Relaxation rate of a birth–death process with stimulated and spontaneous emission

A count n = 0, 1, 2, … rises by one at rate b(n) = 16n/(n + 1) + (n + 1) (saturating self-activation + stimulated and spontaneous emission) and falls by one at rate d(n) = 0.25n(n − 1) + 16 min(n, 2) (pairwise competition + service). Bound the generator's gap Δ, with no cut-off on n.

Bounds are rounded outwards (lower ones down, upper ones up), and the constant B in Hardy's inequality is rounded up. Percentages come from the printed bounds.

For any observable f, the differences f(n+1) − f(n) decay under a tridiagonal matrix whose row n is −d(n), a(n) = b(n) + d(n+1), −b(n+1). Constants drop out, so its lowest level is Δ. A positive trial vector with successive ratios v(n) gives Chen's Barta-type bound Δ ≥ inf κ(n), κ = a(n) − d(n)/v(n−1) − b(n+1)v(n).
With v = 1, κ = (n³ + n² − 4n − 36)/[2(n + 1)(n + 2)] for n ≥ 2, and runs 7, 77/6, −4/3, −0.3, 7/15, 47/42, …. Its least value is at n = 2, and gives no bound.
With v = 7/5, κ = (5n⁴ + 17n³ + 82n² + 650n − 540)/[70(n + 1)(n + 2)] for n ≥ 2, and runs 3, 11.9, 163/105, 753/350, 41/15, 143/42, …. Its least value is at n = 2, so Δ ≥ 163/105.

From π(n+1)/π(n) = b(n)/d(n+1), the equilibrium π runs 0.912, 0.057, 0.018, 0.0072, 0.0033, …, with median 0. Hardy's inequality gives Δ ≥ 1/(4B), where B is the largest product of a tail's probability and the resistance Σ1/(πb) between it and the median. From the unrounded π, the largest is 0.00305 × 32.9 for n ≥ 5. So Δ ≥ 1/(4 × 0.101) ≥ 2.47.

To force κ ≥ x, take p(n) = b(n+1)v(n) from the pivots p(n) = a(n) − x − b(n)d(n)/p(n−1):
n | b | d | a | p at x = 4.8, rounded down | at 4.9, up
0 | 1 | 0 | 17 | 12.2 | 12.1
1 | 10 | 16 | 42.5 | 24.5 | 24.4
2 | 41/3 | 32.5 | 283/6 | 24.2 | 24.1
3 | 16 | 33.5 | 51 | 24 | 23.9
4 | 17.8 | 35 | 54.8 | 24 | 23.9
5 | 58/3 | 37 | 353/6 | 24.2 | 24.1
6 | 145/7 | 39.5 | 885/14 | 24.6 | 24.4
7 | 22 | 42.5 | 68 | 25.1 | 24.8
8 | 209/9 | 46 | 659/9 | 25.8 | 25.3
9 | 24.4 | 50 | 78.9 | 26.8 | 25.8
10 | 281/11 | 54.5 | 1871/22 | 28.2 | 26.2
11 | 80/3 | 59.5 | 275/3 | 30.6 | 26.3
12 | 361/13 | 65 | 1284/13 | – | 25.3
13 | 202/7 | 71 | 1489/14 | – | 20.5
14 | 449/15 | 77.5 | 3433/30 | – | −3.62
As p(11) ≥ b(12), continue with v = 1. Then κ(12 + j) − 4.8 ≥ (5j³ + 137j² + 964j + 204)/[10(j + 13)(j + 14)] ≥ 0, so Δ ≥ 4.8. The pivot −3.62 shows that a finite block has a level at or below 4.9, so Δ ≤ 4.9.

The same two tests, with x optimized:
pivots kept | tail v | Δ ≥ | Δ ≤ | width over the best upper bound | seconds
3 | 11/8 | 2.16 | 9.47 | 151% | 0.09
6 | 4/3 | 4.23 | 6.30 | 43% | 0.08
9 | 11/10 | 4.804 | 5.20 | 8.2% | 0.08
11 | 51/50 | 4.8497 | 4.96 | 2.3% | 0.09
14 | 1 | 4.85292 | 4.8634 | 0.22% | 0.08
17 | 1 | 4.85335 | 4.85390 | 0.011% | 0.08
20 | 1 | 4.85338 | 4.85341 | <0.001% | 0.08

So 4.85338 ≤ Δ ≤ 4.85341, a width of under 0.001% of the upper bound. Hardy reaches 51% of that bound, and v = 7/5 reaches 32%. The test function n has ⟨b⟩/Var n ≈ 1.96/0.334, about 1.21 times that bound (uncertified).